Valence bonds for a Heisenberg magnet on a graph of six sites and seven bonds

Site i has spin sᵢ and spin vector Sᵢ (ħ = 1). Enclose the lowest level E₀ of total spin 0, for
  (a) H = S₁·S₂ + S₁·S₃ + S₂·S₄ + S₃·S₄ + S₃·S₅ + S₄·S₅ + S₅·S₆, with all spins 1/2
  (b) H = 3S₁·S₂ + 3S₁·S₃ + 3S₂·S₄ + 2S₃·S₄ + 2S₃·S₅ + 2S₄·S₅ + 2S₅·S₆, with all spins 1/2
  (c) H = 2S₁·S₂ + S₁·S₃ + S₂·S₄ + 2S₃·S₄ + 2S₃·S₅ + 2S₄·S₅ + 3S₅·S₆, with all spins 1/2
  (d) H = 3S₁·S₂ + S₁·S₃ + S₂·S₄ + 3S₃·S₄ + 3S₃·S₅ + 3S₄·S₅ + 2S₅·S₆, with all spins 1/2

Bounds, including those on percentages, are rounded outwards (lower ones down, upper ones up). Percentages come from the rounded numbers as printed.

(a) Let (i j) be the singlet ↑ᵢ↓ⱼ − ↓ᵢ↑ⱼ. A basis is a = (1 2)(3 4)(5 6), b = (1 6)(2 3)(4 5), c = (1 2)(3 6)(4 5), d = (1 4)(2 3)(5 6), e = (1 6)(2 5)(3 4). The operator Tᵢⱼ = ½ − 2Sᵢ·Sⱼ is 1 minus the swap, and crossed bonds reduce by (1 3)(2 4) = (1 2)(3 4) + (1 4)(2 3). It turns a, b, c, d, e into
  T₁₂: 2a, −c, 2c, −a, −a
  T₁₃: a + d, b + c, b + c, a + d, −a − b − c − d
  T₂₄: a + d, b + e, −a − b − d − e, a + d, b + e
  T₃₄: 2a, −e, −a, −a, 2e
  T₃₅: a + c, b + e, a + c, −a − b − c − e, b + e
  T₄₅: −c, 2b, 2c, −b, −b
  T₅₆: 2a, −d, −a, 2d, −a
Here H = 7/4 + K/2 with K = −T₁₂ − T₁₃ − T₂₄ − T₃₄ − T₃₅ − T₄₅ − T₅₆, and
  Ka = −9a − 2d
  Kb = −5b + d − e
  Kc = 2a − 6c + d + e
  Kd = a + 2b + c − 4d + e
  Ke = 3a + c + d − 4e

The characteristic polynomial is x⁵ + 28x⁴ + 302x³ + 1568x² + 3917x + 3772 = (x² + 10x + 23)(x³ + 18x² + 99x + 164). At x = −9.11 − u, x³ + 18x² + 99x + 164 is −(u³ + 9.33u² + 20.0163u + 0.0902…), which has no zero for u ≥ 0, and at x = −9.1 it has the other sign, 0.109. The factor x² + 10x + 23 first vanishes at −5 − √2 ≈ −6.41. So the lowest root lies between −9.11 and −9.1. Hence −2.805 ≤ E₀ ≤ −2.8. The best single pairing, (1 3)(2 4)(5 6), has −9/4, so resonance supplies between 19% and 20% of E₀.

(b) Here H = 17/4 + K/2 with K = −3T₁₂ − 3T₁₃ − 3T₂₄ − 2T₃₄ − 2T₃₅ − 2T₄₅ − 2T₅₆, and
  Ka = −22a − 6d
  Kb = −12b + 2d − 3e
  Kc = 5a − 15c + 3d + 3e
  Kd = a + 4b + 2c − 10d + 2e
  Ke = 8a + 3c + 3d − 9e

The characteristic polynomial is x⁵ + 68x⁴ + 1772x³ + 22132x² + 132612x + 305928 = (x² + 24x + 126)(x³ + 44x² + 590x + 2428). At x = −22.78 − u, x³ + 44x² + 590x + 2428 is −(u³ + 24.34u² + 142.1452u + 0.539…), and at x = −22.77 it is about 0.88. The factor x² + 24x + 126 first vanishes at −12 − 3√2 ≈ −16.24. So the lowest root lies between −22.78 and −22.77. Hence −7.14 ≤ E₀ ≤ −7.135. The best single pairing, (1 3)(2 4)(5 6), has −6, so resonance supplies between 15% and 16% of E₀.

(c) Here H = 13/4 + K/2 with K = −2T₁₂ − T₁₃ − T₂₄ − 2T₃₄ − 2T₃₅ − 2T₄₅ − 3T₅₆, and
  Ka = −18a − 2d
  Kb = −8b + c + 3d − e
  Kc = 4a − 11c + d + e
  Kd = 4a + 4b + 2c − 8d + 2e
  Ke = 6a + c + d − 7e

The characteristic polynomial is x⁵ + 52x⁴ + 1032x³ + 9744x² + 43568x + 73568 = (x² + 18x + 76)(x³ + 34x² + 344x + 968). At x = −17.52 − u, x³ + 34x² + 344x + 968 is −(u³ + 18.56u² + 73.4912u + 0.337…), and at x = −17.51 it is about 0.40. The factor x² + 18x + 76 first vanishes at −9 − √5 ≈ −11.24. So the lowest root lies between −17.52 and −17.51. Hence −5.51 ≤ E₀ ≤ −5.505. The best single pairing, (1 2)(3 4)(5 6), has −21/4, so resonance supplies between 4.6% and 4.8% of E₀.

(d) Here H = 4 + K/2 with K = −3T₁₂ − T₁₃ − T₂₄ − 3T₃₄ − 3T₃₅ − 3T₄₅ − 2T₅₆, and
  Ka = −21a − 2d
  Kb = −11b + 2c + 2d − e
  Kc = 3a − 16c + d + e
  Kd = 7a + 6b + 3c − 6d + 3e
  Ke = 6a + c + d − 10e

The characteristic polynomial is x⁵ + 64x⁴ + 1566x³ + 18152x² + 98237x + 193344 = (x² + 26x + 159)(x³ + 38x² + 419x + 1216). At x = −20.34 − u, x³ + 38x² + 419x + 1216 is −(u³ + 23.02u² + 114.3068u + 0.242…), and at x = −20.33 it is about 0.90. The factor x² + 26x + 159 first vanishes at −13 − √10 ≈ −16.16. So the lowest root lies between −20.34 and −20.33. Hence −6.17 ≤ E₀ ≤ −6.165. The best single pairing, (1 2)(3 4)(5 6), has −6, so resonance supplies between 2.6% and 2.8% of E₀.